Thermal correlation of the spin-½ compass–Heisenberg model on the simple cubic lattice at T = 20

The infinite simple cubic lattice has a site at each integer (x,y,z). Sites that differ by (1,0,0) share a bond of type 1, that differ by (0,1,0) share a bond of type 2, and those that differ by (0,0,1) share a bond of type 3. Each site has Pauli matrices X, Y, Z, and H is the sum of 2 XᵢXⱼ − YᵢYⱼ − ZᵢZⱼ over bonds of type 1, −XᵢXⱼ + 2 YᵢYⱼ − ZᵢZⱼ over bonds of type 2 and −XᵢXⱼ − YᵢYⱼ + 2 ZᵢZⱼ over bonds of type 3. Bound ⟨X₁X₂⟩, where spin 1 is on the site at (0,0,0) and spin 2 is on the site at (1,0,0), in any equilibrium state at temperature T = 20 that has all of H's symmetries.

Bounds are rounded outwards (lower ones down, upper ones up), unless marked "about". Gaps come from the printed numbers.

In equilibrium no local operator a can lower the free energy, which gives the energy–entropy balance ⟨a†[H,a]⟩/T ≥ ⟨a†a⟩ ln(⟨a†a⟩/⟨aa†⟩). The right side is convex, and so at least its tangent (1 + t)⟨a†a⟩ − c⟨aa†⟩ whenever c ≥ eᵗ.

Number the nearby sites 3 = (−1,0,0), 4 = (0,1,0), 5 = (0,−1,0), 6 = (0,0,1), 7 = (0,0,−1), 8 = (2,0,0), 9 = (1,1,0), 10 = (1,−1,0), 11 = (1,0,1), 12 = (1,0,−1). Then [H, X₁] = 2iZ₁Y₂ + 2iZ₁Y₃ − 2iY₁Z₂ − 2iY₁Z₃ − 4iZ₁Y₄ − 4iZ₁Y₅ − 2iY₁Z₄ − 2iY₁Z₅ + 2iZ₁Y₆ + 2iZ₁Y₇ + 4iY₁Z₆ + 4iY₁Z₇ and [H, Z₁] = −4iY₁X₂ − 4iY₁X₃ − 2iX₁Y₂ − 2iX₁Y₃ + 2iY₁X₄ + 2iY₁X₅ + 4iX₁Y₄ + 4iX₁Y₅ + 2iY₁X₆ + 2iY₁X₇ − 2iX₁Y₆ − 2iX₁Y₇, and so on. Symmetry, with complex conjugation, reduces the averages needed below to m₁ = ⟨X₁X₂⟩, m₂ = ⟨Z₁Z₂⟩, m₃ = ⟨X₂X₄⟩, m₄ = ⟨X₂X₃⟩, m₅ = ⟨Z₂Z₃⟩ and m₆ = ⟨Z₂Z₄⟩. Each inequality is scaled to whole numbers.

For a lower bound:
a = −Y₁Y₂ + Z₁Z₂ has ⟨a†a⟩ = 2 + 2m₁, ⟨aa†⟩ = 2 + 2m₁ and ⟨a†[H,a]⟩ = −48m₁ + 56m₂ + 32m₃ − 16m₄, and with t = 0, c = 1 gives −6m₁ + 7m₂ + 4m₃ − 2m₄ ≥ 0.
a = −iY₂ + X₁Z₂ + iY₁ − Z₁X₂ has ⟨a†a⟩ = 4 − 4m₁ − 8m₂, ⟨aa†⟩ = 4 + 4m₁ and ⟨a†[H,a]⟩ = 8 − 88m₁ + 64m₂ + 32m₃ + 16m₄ − 16m₅ − 32m₆, and with t = 1/2, c = 5/3 gives 4 + 31m₁ + 57m₂ + 6m₃ + 3m₄ − 3m₅ − 6m₆ ≥ 0.
a = −iY₂ + X₁Z₂ − iY₁ + Z₁X₂ has ⟨a†a⟩ = 4 − 4m₁ + 8m₂, ⟨aa†⟩ = 4 + 4m₁ and ⟨a†[H,a]⟩ = 24 − 104m₁ + 128m₂ − 96m₃ + 16m₄ + 16m₅ + 32m₆, and with t = 1, c = 11/4 gives 21 + 69m₁ − 48m₂ − 24m₃ + 4m₄ + 4m₅ + 8m₆ ≥ 0.
The positive operator (1 + X₂X₄)(1 + Y₂Y₄) gives 1 + 2m₃ − m₆ ≥ 0.
Added with weights 11, 2, 4, 19, these make 111 + 272m₁ − m₂ − 2m₃ + 10m₅ + m₆ ≥ 0. As no m exceeds 1 in size, m₁ ≥ −125/272, about −0.460.

For an upper bound:
a = −Y₁Y₂ − Z₁Z₂ has ⟨a†a⟩ = 2 − 2m₁, ⟨aa†⟩ = 2 − 2m₁ and ⟨a†[H,a]⟩ = −48m₁ + 56m₂ − 32m₃ + 16m₄, and with t = 0, c = 1 gives −6m₁ + 7m₂ − 4m₃ + 2m₄ ≥ 0.
a = −iY₂ − X₁Z₂ + iY₁ + Z₁X₂ has ⟨a†a⟩ = 4 + 4m₁, ⟨aa†⟩ = 4 − 4m₁ − 8m₂ and ⟨a†[H,a]⟩ = −8 − 88m₁ + 80m₂ + 32m₃ − 16m₄, and with t = 0, c = 1 gives −1 − 31m₁ − 10m₂ + 4m₃ − 2m₄ ≥ 0.
a = −iY₂ − X₁Z₂ − iY₁ − Z₁X₂ has ⟨a†a⟩ = 4 + 4m₁, ⟨aa†⟩ = 4 − 4m₁ + 8m₂ and ⟨a†[H,a]⟩ = −24 − 104m₁ + 80m₂ + 32m₃ − 16m₄, and with t = −1/8, c = 23/26 gives −151 − 1591m₁ + 1440m₂ + 208m₃ − 104m₄ ≥ 0.
Added with weights 555, 511, 1, these make −662 − 20762m₁ + 215m₂ + 32m₃ − 16m₄ ≥ 0. As no m exceeds 1 in size, m₁ ≤ −57/2966, about −0.019.

Imposing this for every a on k connected sites, at 12 equally spaced t up to ±0.6875, with stationarity and positive density matrices on k + 1 sites, is a semidefinite program. Gaps are relative to the size of a 14-site cluster's uncertified −0.099.
k | shapes of k sites | unknown averages | m₁ ≥ | m₁ ≤ | gap | time
1 | 1 | 2 | −1.000 | 0.335 | 1348% | 0.07 s
2 | 1 | 6 | −0.404 | −0.032 | 376% | 0.1 s
3 | 2 | 96 | −0.221 | −0.049 | 174% | 2 s

At k = 3, the range is [−0.578, 0.578] without the balance inequalities, [−0.578, −0.048] with only the negative t, [−0.221, −0.046] with only the positive t, and [−0.225, −0.047] with four t up to ±0.5625. Leaving out stationarity changes neither end by as much as 0.001. At other temperatures, with the t spaced to suit, it is [−0.030, −0.021] at T = 80, [−0.073, −0.035] at T = 40, [−0.558, −0.039] at T = 10 and [−0.578, 0.015] at T = 5.